Charge transfer with three strictly correlated electrons on 11 sites of a square lattice

A finite lattice model has three electrons, at most two per site. The sites are A (2,0), B (0,1), C (1,1), D (2,1), E (0,2), F (1,2), G (2,2), H (0,3), J (1,3), K (1,4), L (2,4):

      A
  B C D
  E F G
  H J
    K L

The Coulomb pair energy 60/r is rounded to w = 60, 42, 30, 27, 21, 20, 19, 17, 15, 15 at squared distances r² = 1, 2, 4, 5, 8, 9, 10, 13, 16, 17. A pair on one site has w = 120. For 0 ≤ x ≤ 0.5 the mean occupations are ρ = A x, B 0.35, C 0.25, D 0.2, E 0.75 − x, F 0.35, G 0.2, H 0.5 − x, J 0.25, K x, L 0.15. A plan is a mixture of configurations (lists of occupied sites) with these means, and V(x) is the least mean repulsion of any plan.

The pair energies are
    A   B   C   D   E   F   G   H   J   K   L
A 120  27  42  60  21  27  30  17  19  15  15
B     120  60  30  60  42  27  30  27  19  17
C         120  60  42  60  42  27  30  20  19
D             120  27  42  60  21  27  19  20
E                 120  60  30  60  42  27  21
F                     120  60  42  60  30  27
G                         120  27  42  27  30
H                             120  60  42  27
J                                 120  60  42
K                                     120  60
L                                         120

Lower bounds. For a potential u on the sites, let c be the least of repulsion minus summed u over the 275 configurations. Averaging over a plan gives V(x) ≥ c + Σ u_i ρ_i(x), a line of slope u_A + u_K − u_E − u_H. Each u below is optimal at the stated x, and a configuration that attains c is in brackets.
1. At x = 0, u = (0, 44, 32, 14, 82, 58, 23, 44, 32, 7, 0) has c = 108 − 140 = −32 (AEF) and Σuρ = 142.6 − 119x, so V ≥ 110.6 − 119x.
2. At x = 0.5, u = (15, 31, 47, 26, 31, 46, 31, 14, 23, 7, 0) has c = 96 − 92 = 4 (ABF) and Σuρ = 86.1 − 23x, so V ≥ 90.1 − 23x.
3. Lines 1 and 2 cross at x ≈ 0.21, where u = (12, 37, 45, 27, 49, 59, 32, 27, 32, 7, 0) has c = 96 − 108 = −12 (ABF) and Σuρ = 114.9 − 57x, so V ≥ 102.9 − 57x.
4. Lines 1 and 3 cross at x ≈ 0.12, where u = (1, 29, 33, 15, 62, 58, 28, 40, 32, 7, 0) has c = 108 − 121 = −13 (AEF) and Σuρ = 121.8 − 94x, so V ≥ 108.8 − 94x.
5. Lines 2 and 3 cross at x ≈ 0.38, where u = (6, 25, 37, 20, 37, 51, 30, 21, 31, 7, 0) has c = 81 − 73 = 8 (AEG) and Σuρ = 91.85 − 45x, so V ≥ 99.85 − 45x.
6. Lines 1 and 4 cross at x ≈ 0.07, where u = (1, 40, 33, 15, 73, 58, 28, 40, 32, 7, 0) has c = 108 − 132 = −24 (AEF) and Σuρ = 133.9 − 105x, so V ≥ 109.9 − 105x.
7. Lines 3 and 4 cross at x ≈ 0.16, where u = (1, 29, 35, 17, 52, 60, 30, 30, 32, 7, 0) has c = 108 − 113 = −5 (AEF) and Σuρ = 111.3 − 74x, so V ≥ 106.3 − 74x.
8. Lines 3 and 5 cross at x ≈ 0.25, where u = (7, 27, 39, 21, 39, 53, 31, 22, 32, 7, 0) has c = 81 − 77 = 4 (AEG) and Σuρ = 96.4 − 47x, so V ≥ 100.4 − 47x.
9. Lines 2 and 5 cross at x ≈ 0.44, where u = (7, 26, 38, 18, 34, 48, 30, 18, 30, 7, 0) has c = 73 − 63 = 10 (ABJ) and Σuρ = 87 − 38x, so V ≥ 97 − 38x.
10. Lines 5 and 9 cross at x ≈ 0.41, where u = (7, 26, 38, 18, 35, 49, 30, 19, 31, 7, 0) has c = 73 − 64 = 9 (ABJ) and Σuρ = 88.85 − 40x, so V ≥ 97.85 − 40x.
11. Lines 2 and 9 cross at x = 0.46, where u = (12, 31, 45, 23, 34, 50, 32, 16, 27, 7, 0) has c = 96 − 93 = 3 (ABF) and Σuρ = 90.85 − 31x, so V ≥ 93.85 − 31x.
12. Lines 2 and 11 cross at x ≈ 0.47, where u = (14, 31, 47, 25, 32, 48, 32, 14, 25, 7, 0) has c = 96 − 93 = 3 (ABF) and Σuρ = 88.05 − 25x, so V ≥ 91.05 − 25x.

Upper bounds. At both ends, and wherever the highest line changes, a plan attains it:
x = 0: 0.25 BFH + 0.2 CEJ + 0.15 DEH + 0.1 BEG + 0.1 EFL + 0.1 EGH + 0.05 CEL + 0.05 DEJ costs 0.25·114 + 0.2·114 + 0.15·108 + 0.1·117 + 0.1·108 + 0.1·117 + 0.05·82 + 0.05·96 = 110.6.
Lines 1 and 6, x = 0.7/14 = 0.05: 0.3 BFH + 0.2 DEJ + 0.15 CEL + 0.15 EGH + 0.05 AEF + 0.05 BEG + 0.05 CEJ + 0.05 CEK costs 0.3·114 + 0.2·96 + 0.15·82 + 0.15·117 + 0.05·108 + 0.05·117 + 0.05·114 + 0.05·89 = 104.65.
Lines 6 and 4, x = 1.1/11 = 0.1: 0.25 BFH + 0.2 DEJ + 0.15 CEL + 0.1 AEF + 0.1 BGH + 0.05 CEJ + 0.05 CEK + 0.05 EGH + 0.05 EGK costs 0.25·114 + 0.2·96 + 0.15·82 + 0.1·108 + 0.1·84 + 0.05·114 + 0.05·89 + 0.05·117 + 0.05·84 = 99.4.
Lines 4 and 7, x = 2.5/20 = 0.125: 0.225 BFH + 0.2 DEJ + 0.15 CEL + 0.125 BGH + 0.1 AEF + 0.075 EGK + 0.05 CEJ + 0.05 CEK + 0.025 AFH costs 0.225·114 + 0.2·96 + 0.15·82 + 0.125·84 + 0.1·108 + 0.075·84 + 0.05·114 + 0.05·89 + 0.025·86 = 97.05.
Lines 7 and 3, x = 3.4/17 = 0.2: 0.2 BGH + 0.2 DEJ + 0.15 BFK + 0.15 CEL + 0.1 AEF + 0.1 AFH + 0.05 CEJ + 0.05 CEK costs 0.2·84 + 0.2·96 + 0.15·91 + 0.15·82 + 0.1·108 + 0.1·86 + 0.05·114 + 0.05·89 = 91.5.
Lines 3 and 8, x = 2.5/10 = 0.25: 0.2 BFK + 0.15 AFH + 0.15 CEL + 0.15 DEJ + 0.1 AEG + 0.1 BGH + 0.05 BDJ + 0.05 CEJ + 0.05 CEK costs 0.2·91 + 0.15·86 + 0.15·82 + 0.15·96 + 0.1·81 + 0.1·84 + 0.05·84 + 0.05·114 + 0.05·89 = 88.65.
Lines 8 and 5, x = 0.55/2 = 0.275: 0.225 BFK + 0.15 CEL + 0.125 AFH + 0.125 DEJ + 0.1 AEG + 0.075 BDJ + 0.05 AEJ + 0.05 BGH + 0.05 CEK + 0.05 CGH costs 0.225·91 + 0.15·82 + 0.125·86 + 0.125·96 + 0.1·81 + 0.075·84 + 0.05·82 + 0.05·84 + 0.05·89 + 0.05·96 = 87.475.
Lines 5 and 10, x = 2/5 = 0.4: 0.25 AFK + 0.2 BDJ + 0.15 CEL + 0.1 AEG + 0.1 BFK + 0.05 AEJ + 0.05 BGH + 0.05 CEK + 0.05 CGH costs 0.25·72 + 0.2·84 + 0.15·82 + 0.1·81 + 0.1·91 + 0.05·82 + 0.05·84 + 0.05·89 + 0.05·96 = 81.85.
Lines 10 and 9, x = 0.85/2 = 0.425: 0.3 AFK + 0.2 BDJ + 0.15 CEL + 0.1 AEG + 0.075 CEK + 0.05 BFK + 0.05 BGH + 0.025 ABJ + 0.025 BGJ + 0.025 CGH costs 0.3·72 + 0.2·84 + 0.15·82 + 0.1·81 + 0.075·89 + 0.05·91 + 0.05·84 + 0.025·73 + 0.025·96 + 0.025·96 = 80.85.
Lines 9 and 11, x = 3.15/7 = 0.45: 0.3 AFK + 0.2 BDJ + 0.15 CEL + 0.1 AEG + 0.05 ABJ + 0.05 BFK + 0.05 BGK + 0.05 CEK + 0.05 CGH costs 0.3·72 + 0.2·84 + 0.15·82 + 0.1·81 + 0.05·73 + 0.05·91 + 0.05·73 + 0.05·89 + 0.05·96 = 79.9.
Lines 11 and 12, x = 2.8/6 = 7/15: 1/3 AFK + 0.2 BDJ + 0.15 CEL + 1/12 BGK + 1/15 AEG + 0.05 ABJ + 0.05 CEK + 1/30 CGH + 1/60 ABF + 1/60 CEG costs (1/3)·72 + 0.2·84 + 0.15·82 + (1/12)·73 + (1/15)·81 + 0.05·73 + 0.05·89 + (1/30)·96 + (1/60)·96 + (1/60)·114 = 4763/60.
Lines 12 and 2, x = 0.95/2 = 0.475: 0.325 AFK + 0.2 BDJ + 0.15 CEL + 0.075 AEG + 0.075 BGK + 0.05 ABJ + 0.05 CEK + 0.025 ABF + 0.025 CGH + 0.025 CGK costs 0.325·72 + 0.2·84 + 0.15·82 + 0.075·81 + 0.075·73 + 0.05·73 + 0.05·89 + 0.025·96 + 0.025·96 + 0.025·89 = 79.175.
x = 0.5: 0.325 AFK + 0.175 BDJ + 0.15 CEL + 0.075 ABJ + 0.075 AEG + 0.075 CGK + 0.05 BGK + 0.025 ABF + 0.025 BDK + 0.025 CEK costs 0.325·72 + 0.175·84 + 0.15·82 + 0.075·73 + 0.075·81 + 0.075·89 + 0.05·73 + 0.025·96 + 0.025·68 + 0.025·89 = 78.6.
Mixing neighbouring plans attains it in between, so V is exact throughout. Its greatest sag below its end-to-end chord is 6.3, and relative to that the largest gap was 88% with 2 lines, 23% with 3 or 4, 11% with 5 or 6, 4.0% with 7 or 8, 1.1% with 9 or 10 and 0.20% with 11.

At a kink two potentials are optimal, so their difference stops a combination of counts n from fluctuating:
x | slope | in every optimal plan
0.05 | −119 → −105 | 5n(G) + n(ACD) − 4n(BH) − 9n(E) = −8, and also n(FGJKL) = 1
0.1 | −105 → −94 | n(BE) = 1
0.125 | −94 → −74 | n(CDFG) − 5n(EH) = −4
0.2 | −74 → −57 | 11n(A) + 10n(CD) + 8n(B) + 2n(G) − n(F) − 3n(EH) = 7, and also n(ABCD) = 1
0.25 | −57 → −47 | 6n(JKL) + 5n(G) + n(AH) − 4n(BE) = 2
0.275 | −47 → −45 | n(KL) − n(BCEF) = −1
0.4 | −45 → −40 | 3n(ABC) + 2n(GJKL) = 5
0.425 | −40 → −38 | n(EFHJ) = 1
0.45 | −38 → −31 | 7n(C) + 5n(ABD) + 2n(FG) − 2n(H) − 3n(J) = 7
7/15 | −31 → −25 | 2n(ACD) + n(BGKL) = 3
0.475 | −25 → −23 | n(AD) − n(EG) − 2n(FJ) = −1
For any bias b between −94 and −74, V(x) − bx is least at x = 0.125.